A characteristic polynomial for the Bose–Hubbard model on a star with six arms

The bonds ⟨ij⟩ are 1–2, 1–3, 1–4, 1–5, 1–6, 1–7. N bosons have H = −Σ t(bᵢ†bⱼ + bⱼ†bᵢ) + Σ U nᵢ(nᵢ − 1)/2. Enclose the lowest eigenvalue E₀ for
  (a) N = 2; t = 1; U = 2 on site 1 and −1 elsewhere
  (b) N = 2; t = 1; U = −1 on site 1 and 20 elsewhere
  (c) N = 2; t = 1; U = −1 on site 1 and 12 elsewhere
  (d) N = 2; t = 3; U = 2 on site 1 and 1 elsewhere

Bounds are rounded outwards (lower ones down, upper ones up). Percentages come from the rounded numbers as printed.

(a) Use the symmetric wavefunction ψ of the N positions, labelled by the sites' occupations. A hop from a site with n bosons then carries a factor n. No off-diagonal element is positive, so by Perron–Frobenius some ground state is nonnegative and has every symmetry. Up to the site permutations (2 3 4 5 6 7) and (2 3), the amplitudes (with their weights) are ψ₁ on 2000000 (1), ψ₂ on 1100000 (12), ψ₃ on 0200000 (6), ψ₄ on 0110000 (30). The weight w counts the configurations that share an amplitude, times N!/Π nᵢ!. H is symmetric for the squared norm Σ wψ², and ⟨H⟩ = Σ wψ(Hψ)/Σ wψ². On the amplitudes, H acts as
  (Hψ)₁ = 2ψ₁ − 12ψ₂
  (Hψ)₂ = −ψ₁ − ψ₃ − 5ψ₄
  (Hψ)₃ = −2ψ₂ − ψ₃
  (Hψ)₄ = −2ψ₂
The sums of the principal minors, size by size, are 2 − 1 = 1; −12 − 2 − 2 − 10 = −26; 8 − 20 + 10 = −2; 20. So q(x) = det(x − H) = x⁴ − x³ − 26x² + 2x + 20.

Expand about a whole number just below the spectrum: q(−5 + u) = u⁴ − 21u³ + 139u² − 313u + 110. The roots u are real because H is Hermitian, and positive because the signs alternate. With cₖ the coefficient of uᵏ, Σ 1/u = −c₁/c₀ and Σ 1/u² = (c₁² − 2c₀c₂)/c₀², and each sum exceeds the term of the lowest root. Σ 1/u = 313/110 gives E₀ ≥ −4.6486 (Newton's step), and Σ 1/u² = (313² − 2·110·139)/110² gives E₀ ≥ −5 + 110/√67389 ≥ −4.5763. The quotient of the sums is a weighted mean of the roots, so E₀ ≤ −5 + 313·110/67389 ≤ −4.4890. The trial state ψ = (12, 7, 4, 3) has Hψ = (−60, −31, −18, −14) and ⟨H⟩ = (−720 − 2604 − 432 − 1260)/(144 + 588 + 96 + 270) = −836/183 ≤ −4.5683.

Hence −4.5763 ≤ E₀ ≤ −4.5683, a gap of 0.22% of the trial energy's depth below the best unsymmetrized configuration (at −1). Numerically (uncertified) E₀ ≈ −4.57256, so the upper bound has 53% of the slack.

(b) Now
  (Hψ)₁ = −ψ₁ − 12ψ₂
  (Hψ)₂ = −ψ₁ − ψ₃ − 5ψ₄
  (Hψ)₃ = −2ψ₂ + 20ψ₃
  (Hψ)₄ = −2ψ₂
The minors add to −1 + 20 = 19; −12 − 20 − 2 − 10 = −44; −238 + 10 − 200 = −428; 200. So q(x) = x⁴ − 19x³ − 44x² + 428x + 200.

Now q(−6 + u) = u⁴ − 43u³ + 514u² − 1960u + 1448. Σ 1/u = 245/181 gives E₀ ≥ −5.2613, and Σ 1/u² = (1960² − 2·1448·514)/1448² gives E₀ ≥ −6 + 1448/√2353056 ≥ −5.0561. Their quotient gives E₀ ≤ −6 + 1960·1448/2353056 ≤ −4.7938. The trial state ψ = (9, 3, 0, 1) has Hψ = (−45, −14, −6, −6) and ⟨H⟩ = (−405 − 504 − 180)/(81 + 108 + 30) = −363/73 ≤ −4.9726.

Hence −5.0561 ≤ E₀ ≤ −4.9726, a gap of 2.1% of the trial energy's depth below the best unsymmetrized configuration (at −1). Numerically E₀ ≈ −5.0373, so the upper bound has 77% of the slack.

(c) Now
  (Hψ)₁ = −ψ₁ − 12ψ₂
  (Hψ)₂ = −ψ₁ − ψ₃ − 5ψ₄
  (Hψ)₃ = −2ψ₂ + 12ψ₃
  (Hψ)₄ = −2ψ₂
The minors add to −1 + 12 = 11; −12 − 12 − 2 − 10 = −36; −142 + 10 − 120 = −252; 120. So q(x) = x⁴ − 11x³ − 36x² + 252x + 120.

Now q(−6 + u) = u⁴ − 35u³ + 378u² − 1368u + 984. Σ 1/u = 57/41 gives E₀ ≥ −5.2808, and Σ 1/u² = (1368² − 2·984·378)/984² gives E₀ ≥ −6 + 984/√1127520 ≥ −5.0734. Their quotient gives E₀ ≤ −6 + 1368·984/1127520 ≤ −4.8061. The trial state ψ = (9, 3, 0, 1) has Hψ = (−45, −14, −6, −6) and ⟨H⟩ = (−405 − 504 − 180)/(81 + 108 + 30) = −363/73 ≤ −4.9726.

Hence −5.0734 ≤ E₀ ≤ −4.9726, a gap of 2.5% of the trial energy's depth below the best unsymmetrized configuration (at −1). Numerically E₀ ≈ −5.0549, so the upper bound has 82% of the slack.

(d) Now
  (Hψ)₁ = 2ψ₁ − 36ψ₂
  (Hψ)₂ = −3ψ₁ − 3ψ₃ − 15ψ₄
  (Hψ)₃ = −6ψ₂ + ψ₃
  (Hψ)₄ = −6ψ₂
The minors add to 2 + 1 = 3; −108 + 2 − 18 − 90 = −214; −144 − 180 − 90 = −414; −180. So q(x) = x⁴ − 3x³ − 214x² + 414x − 180.

Now q(−15 + u) = u⁴ − 63u³ + 1271u² − 8691u + 6210. Σ 1/u = 2897/2070 gives E₀ ≥ −14.2855, and Σ 1/u² = (8691² − 2·6210·1271)/6210² gives E₀ ≥ −15 + 6210/√59747661 ≥ −14.1967. Their quotient gives E₀ ≤ −15 + 8691·6210/59747661 ≤ −14.0966. The trial state ψ = (11, 5, 2, 2) has Hψ = (−158, −69, −28, −30) and ⟨H⟩ = (−1738 − 4140 − 336 − 1800)/(121 + 300 + 24 + 120) = −8014/565 ≤ −14.1840.

Hence −14.1967 ≤ E₀ ≤ −14.1840, a gap of 0.090% of the trial energy's depth below the best unsymmetrized configuration (at 0). Numerically E₀ ≈ −14.1943, so the upper bound has 81% of the slack.